Vibrational levels v = 0 to 6 of ³¹P₂

The ¹Σ⁺ state of ³¹P₂, not rotating, is modelled in cm⁻¹ on the whole line by

H = −3.146 d²/dx² + V, V = 47930y² + 2500y³ + 700y⁴ + 1000y⁵ + 2400y⁶, y = 1 − e⁻ˣ < 1.

Here x = 1.7(r − 1.908) for a bond length r in Å, and the reduced mass 15.487 u gives the kinetic coefficient K = 3.146. V was fitted to CCSD(T)/def2-TZVPP energies from 1.70 to 2.16 Å (rms error 0.3 cm⁻¹ about its unrounded minimum) and made to keep a single well outside that range; the rounded numbers define H.

Enclose the eigenvalues E₀ < … < E₆. Could a single Morse curve have these 7 levels? All claims are about this model, not about experiment.

Bounds, including derived ones and any figure marked "at least", are rounded outwards (lower ones down, upper ones up). Unless stated otherwise, widths and differences come from the printed numbers.

A lower bound on E₆ from a trial function needs one on E₇ first. The Morse curve M = 47200(y + 0.003)² − 23 lies under V, since V − M ≈ 22.58 − 283.2y + 730y² + 2500y³ + 700y⁴ + 1000y⁵ + 2400y⁶ is never negative for y ≤ 1 (Sturm's theorem). Its levels, 773.0032(v + ½) − 3.146(v + ½)² − 23, are lower bounds by the min–max principle: E₀ ≥ 362.7, E₁ ≥ 1129.4, E₂ ≥ 1889.8, E₃ ≥ 2643.9, E₄ ≥ 3391.8, E₅ ≥ 4133.3, E₆ ≥ 4868.6 and E₇ ≥ 5597.5.

As trial functions take φ_v = exp(−(123.3 − v)x − 123.6e⁻ˣ) L_v^(246.6 − 2v)(247.2e⁻ˣ), with L a Laguerre polynomial. They are the eigenfunctions of a Morse curve close to 48061(y + 0.00162)², and their mean energies ε and variances σ² are rational. Kato's inequalities, ε − σ²/(β − ε) ≤ E_v ≤ ε + σ²/(ε − α) for E_(v−1) ≤ α < ε < β ≤ E_(v+1), pass each level's best bound so far to its neighbour. Going down, the first step is 4928.8847 − 377.24/(5597.5 − 4928.8847) for E₆. Going up from E₀ ≤ 387.683, the first step is 1158.5644 + 146.56/770.8814 for E₁.

v | ε | σ² | lower | upper
0 | 387.6822 | 65.99 | 387.596 | 387.683
1 | 1158.5644 | 146.56 | 1158.372 | 1158.755
2 | 1923.8138 | 149.07 | 1923.617 | 1924.009
3 | 2683.4509 | 122.92 | 2683.287 | 2683.613
4 | 3437.4957 | 118.18 | 3437.337 | 3437.653
5 | 4185.9674 | 185.71 | 4185.717 | 4186.216
6 | 4928.8847 | 377.24 | 4928.320 | 4929.393

Lehmann's method uses all functions at once: if (H − λ)(H − 5597.5) is negative on a j-dimensional space, at least j levels lie between λ and 5597.5, and as at most 7 lie below that, E_(7−j) > λ. Take exp(−(117.3 + k)x − 123.6e⁻ˣ) for k = 0, …, N − 1, which span φ₀ to φ₆ at N = 7. With Ritz values from above, the widths for some of the levels, in parts per million of the fundamental (770.9 cm⁻¹), are as follows. The first row is the table above, and the others are taken before rounding. Only the first row's time includes optimizing the exponents.

functions | E₀ | E₁ | E₃ | E₄ | E₅ | E₆ | time
one each | 110 | 500 | 420 | 410 | 650 | 1400 | 800 ms
N = 7 | <0.001 | 0.0026 | 4.1 | 52 | 130 | 600 | 8 ms
N = 11 | <0.001 | <0.001 | <0.001 | <0.001 | 0.0040 | 1.6 | 10 ms
N = 15 | <0.001 | <0.001 | <0.001 | <0.001 | <0.001 | <0.001 | 20 ms

For v = 2 and 3, ε is provably below E_v (by up to 0.020), so the mean alone would have been a false upper bound. The best of these enclosures for ³¹P₂, rounded outwards, are:

v | E_v | E_v − 2E_(v−1) + E_(v−2)
0 | [387.59902, 387.59903] | –
1 | [1158.54706, 1158.54707] | –
2 | [1923.83133, 1923.83134] | [−5.66379, −5.66375]
3 | [2683.47108, 2683.47109] | [−5.64454, −5.64450]
4 | [3437.48484, 3437.48485] | [−5.62601, −5.62597]
5 | [4185.89039, 4185.89040] | [−5.60823, −5.60819]
6 | [4928.70480, 4928.70481] | [−5.59116, −5.59112]

A Morse spectrum has equal second differences, so these levels are not one. Extrapolating it from the lowest three gives 15E₂ − 24E₁ + 10E₀ for v = 6. That lies in [4928.33047, 4928.33096], and is too low by at least 0.37 cm⁻¹.

Gaps and ratios use the printed bounds unless stated. Intermediate decimals and uncertified values are each rounded from full precision.